Lowest energy at 4 flux quanta per cell in a hexagonal lattice with plane group p3

A spinless charge in the infinite plane has H = (−i∇ − A)² + V, with

V = 0.1 C₁ + 0.1 C₂
C₁ = sin x − sin y − sin(x − y)
C₂ = sin(2x − y) − sin(x − 2y) − sin(x + y)

The coordinates are the phases bᵢ·r of the cell's reciprocal basis, so ∇² = ∂x² + ∂x∂y + ∂y², with energies in units of ħ²b₁²/2m. Reciprocal vectors G = (h, j) have integer entries, and |G|² = h² + hj + j². Lengths are in units of 1/b₁. The field B = curl A is uniform, and B times the cell's area is 2π × 4. Bound the bottom E₀ of the spectrum.

Bounds are rounded outwards (lower ones down, upper ones up) unless marked ≈, and the factors exp(−X/2) and √(1 − exp(−X)) below are rounded up. Percentages come from the printed numbers.

The cell's area is 4π²/√0.75, so B ≈ 0.5513289, and without V the Landau levels are (2n + 1)B. Term by term V ≥ −(0.1×3 + 0.1×3) = −0.6, and subdividing the cell proves V ≥ v = −0.292. Hence E₀ ≥ B + v ≥ 0.259. By the diamagnetic inequality, E₀ is also at least its value with no field, which plane waves put above −0.020. To mix the two, let K = (−i∇ − A)² ≥ B and write H = 0.9K + (0.1K + V). The bracket is at least the bottom of −0.1∇² + V, which plane waves put above −0.131. So E₀ ≥ 0.9B − 0.131 ≥ 0.365, better than either.

Let P project on the lowest Landau level. It turns a wave exp(iG·r) into exp(−X/2) times a unitary, with X = |G|²/2B. These are the waves of V and V²:

wave | G² | sum of coefficients' sizes ≤ | X | exp(−X/2) ≤
C₁ | 1 | 3 | 0.907 | 0.636
C₂ | 3 | 3 | 2.72 | 0.257
C₃ = cos x + cos y + cos(x − y) | 1 | 3 | 0.907 | 0.636
C₅ = cos 2x + cos 2y + cos(2x − 2y) | 4 | 3 | 3.628 | 0.164
C₆ = cos(3x − y) + cos(2x − 3y) + cos(x + 2y) | 7 | 3 | 6.35 | 0.042
C₇ = cos(3x − 2y) + cos(2x + y) + cos(x − 3y) | 7 | 3 | 6.35 | 0.042
C₈ = cos 3x + cos 3y + cos(3x − 3y) | 9 | 3 | 8.16 | 0.017
C₉ = cos(4x − 2y) + cos(2x − 4y) + cos(2x + 2y) | 12 | 3 | 10.9 | 0.005

So ‖PVP‖ ≤ 0.3×0.636 + 0.3×0.257 = 0.2679. Each wave leaks out of the level with amplitude √(1 − exp(−X)), so the squared coupling to higher levels is at most (0.3×0.773 + 0.3×0.967)² ≤ 0.2725. It's also at most ‖PV²P‖, and
V² = 0.03 − 0.01 C₃ − 0.005 C₅ − 0.01 C₆ + 0.01 C₇ + 0.01 C₈ − 0.005 C₉
makes that at most 0.03 + 0.03×0.636 + 0.015×0.164 + 0.03×0.042 + 0.03×0.042 + 0.03×0.017 + 0.015×0.005 ≤ 0.0547. The two blocks of H are at least B − 0.2679 ≥ 0.2834 and 3B + v ≥ 1.3619. The 2×2 matrix with that diagonal and squared coupling 0.0547 gives E₀ ≥ 0.234, which is no improvement. From above, the level's Gaussian state damps each wave by exp(−X). Centred at (4/3, 2/3)π, where C₁ ≈ −2.60 and C₂ ≈ 0, it gives E₀ ≤ 0.447.

The unitaries for (1, 0) and (0, 1) commute up to exp(±2πi × 1/4), so they reduce to 4×4 clock and shift matrices, times phases exp(iθ₁) and exp(iθ₂). Now let P keep N levels. At each θ, Ritz's method gives an upper bound. Any E < (2N + 1)B + v is a lower one if no eigenvalue falls below it on subtracting [PV²P − (PVP)²]/[(2N + 1)B + v − E] (Schur). The best state's energy is stationary in θ, so a grid of half-spacing δ misses it by at most ½Σ|V(G)|(|h| + |j|)²δ² ≈ 1.40δ², an allowance that the lower bounds include.

N | (2N + 1)B + v | E₀ ≥ | E₀ ≤ | width/(B − E₀) | allowance for θ | time
1 | 1.36 | 0.410 | 0.432 | 17% | 0.00030 | 0.7 s
2 | 2.46 | 0.4196 | 0.4254 | 4.5% | 3.3×10⁻⁵ | 1.1 s
4 | 4.67 | 0.4218 | 0.4230 | 0.93% | 3.3×10⁻⁵ | 1.1 s
8 | 9.08 | 0.422161 | 0.422209 | 0.037% | 3.3×10⁻⁵ | 1.9 s
20 | 22.31 | 0.422163 | 0.422196 | 0.026% | 3.3×10⁻⁵ | 8.5 s

So 0.422163 ≤ E₀ ≤ 0.422196, and the lattice lowers the energy by between 0.129132 and 0.129166. The lowest level's upper bound alone finds 92% of the proved 0.129132. At other fields:

flux quanta | B | E₀ | B − E₀
0 | 0 | [−0.020, −0.019] | [0.019, 0.020]
2 | 0.2757 | [0.197, 0.198] | [0.077, 0.079]
4 | 0.5513289 | [0.422163, 0.422196] | [0.129132, 0.129166]
8 | 1.1027 | [0.919, 0.920] | [0.182, 0.184]